Bounds on ground-state correlations in the t–J model on a two-dimensional net with pentagons and three sites per cell at n = 1/3

Spin-½ electrons move on an infinite two-dimensional lattice with sites A, B and C in each cell, and the operators c are projected so that no site is doubly occupied. Each cell's bonds, with the far end's cell offset in brackets, are of two types:
  α: A–B, B–C, B–A(1,0), C–B(1,1)
  β: B–B(0,1)
Coordination numbers are 2 for A and C, and 6 for B.

  H = Σ_bonds [−t T_ij + J(S_i·S_j − (1/4) n_i n_j)],

with T_ij = Σ_σ (c†_iσ c_jσ + h.c.), n_i = n_i↑ + n_i↓ and S_i the spin at i. Here t = 1 and J = 0.4. There are n = 1/3 electrons per site, or 1 per cell, and e is the ground-state energy per site. What can be proved about ⟨S(B00)·S(B01)⟩ and ⟨n(B00)⟩ and about other local means, in any ground state averaged over the translations and point symmetries of H? Sites are named by position, so B10 is site B of cell (1,0).

Bounds and proved ranges are rounded outwards (lower ends down, upper ends up). Percentages and ratios come from the printed numbers.

Averaging also over spin rotations changes none of the means bounded here. The state's expectation values (moments) have the given density, and obey four more kinds of constraint. Minimizing and maximizing a mean over all symmetric moments that do so is a semidefinite program, whose dual certifies the range.

Positivity: ⟨O†O⟩ ≥ 0 for every O on one bond, and for all linear combinations of the following. Operators are taken from windows: those of radius 0 to 3, counted in bonds, around the site B00 hold 1, 7, 21 and 43 sites. The largest supplies c_i. That of radius 1 supplies S_i; n_i; c†_i c_j; c_i c_j; ñ_i c_j; S_i c_j; S_i S_j. Here a pair i, j is a bond; ñ_i = n_i − 2/3. Adjoints and all spin components are included. Positivity is also imposed for all O on the sites B00 C00 B01 A11 B11. These involve 611 moments and give e ≥ −0.800.

Energy: a ground state lies below every trial state. Uncorrelated sites, filled at random, have energy −1/54. A Fermi sea with one fixed spin direction on each site (a net spin of 0.17 per site) gives e ≤ −0.685. Separate strips holding 13/15 of the bonds, in matrix-product states of bond dimension 120, give e ≤ −0.678. So the moments' energy is held below −0.685.

Stationarity: ⟨[H, O]⟩ = 0 for every number-conserving O. A search among O of low degree gave four independent equations with no new moments, raising the bound to −0.799.

Stability: the state is a ground state of H − μN for some chemical potential μ, so ⟨O†[H − μN, O]⟩ ≥ 0. This is imposed for linear combinations of one-site operators from the window of radius 1. Since μ is unknown, they have to conserve N. For Hermitian O it is the sum rule ⟨[O, [H, O]]⟩ ≥ 0:
  O = n(B00) gives 4⟨T(A00,B00)⟩ + 2⟨T(B00,B01)⟩ ≥ 0;
  O = Sᶻ(B00) gives ⟨T(A00,B00)⟩ − (16/15)⟨S(A00)·S(B00)⟩ + 0.5⟨T(B00,B01)⟩ − (8/15)⟨S(B00)·S(B01)⟩ ≥ 0.

The table has the proved ranges as constraints are added, and then as some are weakened again.
constraints | ⟨S(B00)·S(B01)⟩ | ⟨n(B00)⟩ | seconds
single bonds and energy | −0.676 to 0.211 | 0.117 to 0.918 | <0.1
positivity and energy | −0.332 to 0.124 | 0.247 to 0.765 | 4
+ stationarity | −0.293 to 0.107 | 0.336 to 0.687 | 4
+ stability | −0.293 to 0.107 | 0.336 to 0.687 | 4
no energy ceiling | −0.355 to 0.169 | 0.000 to 0.800 | 4
no energy ceiling and no stability | −0.355 to 0.177 | 0.000 to 0.801 | 4
For ⟨S(B00)·S(B01)⟩, stationarity narrows the range by 12%. With no ceiling it is 1.3 times as wide. For ⟨n(B00)⟩, stationarity narrows the range by 32%. With no ceiling it is 2.3 times as wide.

With all constraints, the proved ranges are these, beside uncertified values.
mean | bonds apart | proved range | best trial state
⟨n(B00)⟩ | 0 | 0.336 to 0.687 | 0.514
⟨n(A00)⟩ | 0 | 0.156 to 0.332 | 0.243
⟨T(A00,B00)⟩ | 1 | 0.312 to 0.524 | 0.450
⟨T(B00,B01)⟩ | 1 | −0.129 to 0.624 | 0.255
⟨T(B00,B02)⟩ | 2 | −0.562 to 0.589 | 0.011
⟨T(B01,A10)⟩ | 2 | −0.273 to 0.449 | 0.026
⟨T(A00,C00)⟩ | 2 | −0.210 to 0.580 | 0.210
⟨T(C00,A10)⟩ | 2 | −0.112 to 0.542 | 0.132
⟨S(B00)·S(B01)⟩ | 1 | −0.293 to 0.107 | 0.062
⟨S(A00)·S(B00)⟩ | 1 | −0.089 to 0.031 | 0.019
⟨S(A00)·S(B01)⟩ | 2 | −0.186 to 0.055 | 0.031
⟨S(C00)·S(A10)⟩ | 2 | −0.157 to 0.049 | 0.014
⟨S(B01)·S(A10)⟩ | 2 | −0.218 to 0.213 | 0.031
⟨n(B00) n(B01)⟩ | 1 | 0.028 to 0.504 | 0.248
⟨n(A00) n(B00)⟩ | 1 | 0.014 to 0.158 | 0.074
⟨n(A00) n(A10)⟩ | 2 | 0.000 to 0.244 | 0.051

The sign of the spin correlation is left open for ⟨S(B00)·S(B01)⟩, ⟨S(A00)·S(B00)⟩, ⟨S(A00)·S(B01)⟩, ⟨S(C00)·S(A10)⟩ and ⟨S(B01)·S(A10)⟩. The ranges prove, for instance, ⟨n(B00)⟩ > ⟨n(A00)⟩. The energy itself is known to 17% of the 0.666 gained over the uncorrelated sites: −0.799 ≤ e ≤ −0.685.